Bounds on He₄H₂⁸⁺ (centred trigonal bipyramid, R = 1.25 bohr) carried over from other molecules

Two electrons move in the continuum around fixed nuclei: H(1) and H(2) are the poles of a trigonal bipyramid and He(2), He(3) and He(4) its equator, all at a distance R from He(1) at its centre, where R = 1.25. In atomic units Ĥ = h₁ + h₂ + 1/r₁₂, with h = −∇²/2 − 2/r_He(1) − 1/r_H(1) − 1/r_H(2) − 2/r_He(2) − 2/r_He(3) − 2/r_He(4). Energies omit the nuclear repulsion, 2·2/1.25 + 3·4/1.25 + 6·2/1.7678 + 3·4/2.1651 + 1/2.5 ≈ 25.531. The point group is D3h, with He(1) at (0, 0, 0), H(1) at (0, 0, 1.25) and He(2) at (1.25, 0, 0) and the others placed by symmetry. How well do certified results for other charges and sizes bound the energy E of its lowest singlet and triplet, with no new integral?

Bounds are rounded outwards (lower ones down, upper ones up), with L/κ and its weighted sum rounded down and the cost of missing charge up. Percentages come from the printed numbers.

Let another molecule have the certified lower bound L, and fit on some of these centres when enlarged κ times. Scaling gives κT − ΣZ/r + 1/r₁₂ ≥ L/κ with its charges Z, where T is the kinetic energy. Averaging over equivalent placings shares those charges out. From a library of solved molecules of comparable charge and size, a linear program picks some, with weights w that use no more repulsion than Ĥ has (Σw ≤ 1), and leave a share t = 1 − Σwκ ≥ 0 of T. If charges totalling z are missing once w is rounded down, they and tT are bounded like a hydrogenic atom, which costs z²/t for singlets and 5z²/(8t) for triplets. Then E is at least Σ wL/κ less that cost. Each row names a molecule, its charges and the centres that it is put on, and κ is the first two centres' distance here over that in the molecule (rounded up if irrational).

singlets of diatomics | L | κ | Z at He(1) | Z at H(1) | Z at He(2) | L/κ | w
Li₂⁴⁺ (3, 3) on He(1), H(1) | −11.539 | 1.25/2 = 0.625 | 3 | 1.5 | 0 | −18.463 | 0.384
C₂¹⁰⁺ (6, 6) on He(1), H(1) | −44.857 | 1.25/1.25 = 1 | 6 | 3 | 0 | −44.857 | 0.141
N₂¹²⁺ (7, 7) on He(2), He(3) | −57.682 | 2.165064/1.5 ≈ 1.44338 | 0 | 0 | 14/3 | −39.964 | 0.428
weighted sum |  | 0.99876664 | 1.998 | 0.999 | 749/375 | −30.5193 | 0.953

With z = 0.002 + 2·0.001 + 3·1/375 and t = 0.00123336, E ≥ −30.5193 − 0.1168 = −30.6361.

singlets of up to four centres | L | κ | Z at He(1) | Z at H(1) | Z at He(2) | L/κ | w
B₃¹³⁺ (5, 5, 5) on H(1), He(2), H(2) | −43.979 | 1.767767/1 ≈ 1.76777 | 0 | 5 | 5/3 | −24.879 | 0.115
He₄⁶⁺ (2, 2, 2, 2) on He(1), He(2), He(3), He(4) | −9.140 | 1.25/2 = 0.625 | 2 | 0 | 2 | −14.624 | 0.469
Li₃He⁹⁺ (2, 3, 3, 3) on He(1), He(2), He(3), He(4) | −21.480 | 1.25/1 = 1.25 | 2 | 0 | 3 | −17.184 | 0.088
Be₄¹⁴⁺ (4, 4, 4, 4) on He(1), He(2), He(3), He(4) | −44.400 | 1.25/0.8 = 1.5625 | 4 | 0 | 4 | −28.416 | 0.115
He₄⁶⁺ (2, 2, 2, 2) on He(1), H(1), H(2), He(2) | −12.906 | 1.25/1.25 = 1 | 2 | 2 | 2/3 | −12.906 | 0.21
weighted sum |  | 0.99610605 | 1.994 | 0.995 | 5981/3000 | −17.2101 | 0.997

With z = 0.006 + 2·0.005 + 3·19/3000 and t = 0.00389395, E ≥ −17.2101 − 0.3146 = −17.5247.

singlets of up to six centres | L | κ | Z at He(1) | Z at H(1) | Z at He(2) | L/κ | w
He₆¹⁰⁺ (2, 2, 2, 2, 2, 2) on He(1), H(1), H(2), He(2), He(3), He(4) | −18.774 | 1.25/1.25 = 1 | 2 | 2 | 2 | −18.774 | 0.5
He₄⁶⁺ (2, 2, 2, 2) on He(1), He(2), He(3), He(4) | −12.617 | 1.25/1.25 = 1 | 2 | 0 | 2 | −12.617 | 0.5
weighted sum |  | 1 | 2 | 1 | 2 | −15.6955 | 1

No charge is missing, so E ≥ −15.6955. From above, the library's best singlet trial function for this shape, that of He₆¹⁰⁺ (2, 2, 2, 2, 2, 2) on He(1), H(1), H(2), He(2), He(3), He(4), with κ = 1, has T ≤ 4.010, 1/r₁₂ ≤ 1.112 and Σ1/r ≥ 3.735 at He(1), 1.660 at H(1)/H(2) and 1.630 at He(2)/He(3)/He(4), so E ≤ 4.010 + (1.112 − 2·3.735 − 2·1.660 − 6·1.630) ≤ −15.448.

triplets of diatomics | L | κ | Z at He(1) | Z at H(1) | Z at He(2) | L/κ | w
Li₂⁴⁺ (3, 3) on He(1), H(1) | −11.508 | 1.25/2 = 0.625 | 3 | 1.5 | 0 | −18.413 | 0.184
Li₂⁴⁺ (3, 3) on H(1), He(2) | −10.670 | 1.767767/3 ≈ 0.58926 | 0 | 1.5 | 1 | −18.108 | 0.102
BeLi⁵⁺ (4, 3) on He(1), H(1) | −15.518 | 1.25/2 = 0.625 | 4 | 1.5 | 0 | −24.829 | 0.086
BBe⁷⁺ (5, 4) on He(1), H(1) | −25.865 | 1.25/1.5 = 5/6 | 5 | 2 | 0 | −31.038 | 0.22
N₂¹²⁺ (7, 7) on He(2), He(3) | −57.681 | 2.165064/1.5 ≈ 1.44338 | 0 | 0 | 14/3 | −39.963 | 0.406
weighted sum |  | 7486501/7500000 | 1.996 | 0.998 | 599/300 | −30.4237 | 0.998

With z = 0.004 + 2·0.002 + 3·1/300 and t = 13499/7500000, E ≥ −30.4237 − 0.1126 = −30.5363.

triplets of up to four centres | L | κ | Z at He(1) | Z at H(1) | Z at He(2) | L/κ | w
B₃¹³⁺ (5, 5, 5) on H(1), He(2), H(2) | −43.022 | 1.767767/1 ≈ 1.76777 | 0 | 5 | 5/3 | −24.337 | 0.115
He₄⁶⁺ (2, 2, 2, 2) on He(1), He(2), He(3), He(4) | −8.758 | 1.25/2 = 0.625 | 2 | 0 | 2 | −14.013 | 0.469
Li₃He⁹⁺ (2, 3, 3, 3) on He(1), He(2), He(3), He(4) | −20.431 | 1.25/1 = 1.25 | 2 | 0 | 3 | −16.345 | 0.088
Be₄¹⁴⁺ (4, 4, 4, 4) on He(1), He(2), He(3), He(4) | −40.976 | 1.25/0.8 = 1.5625 | 4 | 0 | 4 | −26.225 | 0.115
He₄⁶⁺ (2, 2, 2, 2) on He(1), H(1), H(2), He(2) | −11.869 | 1.25/1.25 = 1 | 2 | 2 | 2/3 | −11.869 | 0.21
weighted sum |  | 0.99610605 | 1.994 | 0.995 | 5981/3000 | −16.3176 | 0.997

With z = 0.006 + 2·0.005 + 3·19/3000 and t = 0.00389395, E ≥ −16.3176 − 0.1967 = −16.5143.

triplets of up to six centres | L | κ | Z at He(1) | Z at H(1) | Z at He(2) | L/κ | w
He₆¹⁰⁺ (2, 2, 2, 2, 2, 2) on He(1), H(1), H(2), He(2), He(3), He(4) | −17.216 | 1.25/1.25 = 1 | 2 | 2 | 2 | −17.216 | 0.5
He₄⁶⁺ (2, 2, 2, 2) on He(1), He(2), He(3), He(4) | −11.533 | 1.25/1.25 = 1 | 2 | 0 | 2 | −11.533 | 0.5
weighted sum |  | 1 | 2 | 1 | 2 | −14.3745 | 1

No charge is missing, so E ≥ −14.3745. From above, the library's best triplet trial function for this shape, that of HeH₅⁵⁺ (1, 1, 1, 2, 1, 1) on He(1), H(1), H(2), He(2), He(3), He(4), with κ = 0.625, has T ≤ 2.843, 1/r₁₂ ≤ 0.432 and Σ1/r ≥ 1.645 at He(1), 0.875 at H(1)/H(2), 2.456 at He(2) and 0.829 at He(3)/He(4), so E ≤ 2.843/0.625² + (0.432 − 2·1.645 − 2·0.875 − 2·2.456 − 4·0.829)/0.625 ≤ −13.259.

Solving this system directly shows the losses. In brackets is each bound's distance from the direct upper bound, relative to the ionization energy (the ion's ground energy, from a separate trial function, less this level's upper bound: −8.399 + 15.604 = 7.205 for ¹A₁′, −8.399 + 14.227 = 5.828 for ³E′):

spin | direct enclosure | direct, without electron repulsion | carried lower bounds | carried upper bound
singlet | [−15.60547, −15.60444] | −16.804 (17%) | −30.6361 (209%), −17.5247 (27%), −15.6955 (1.3%) | −15.448 (2.2%)
triplet | [−14.23007, −14.22786] | −14.944 (12%) | −30.5363 (280%), −16.5143 (39%), −14.3745 (2.5%) | −13.259 (17%)

The carried bounds alone put the triplet at least 1.0735 above the singlet.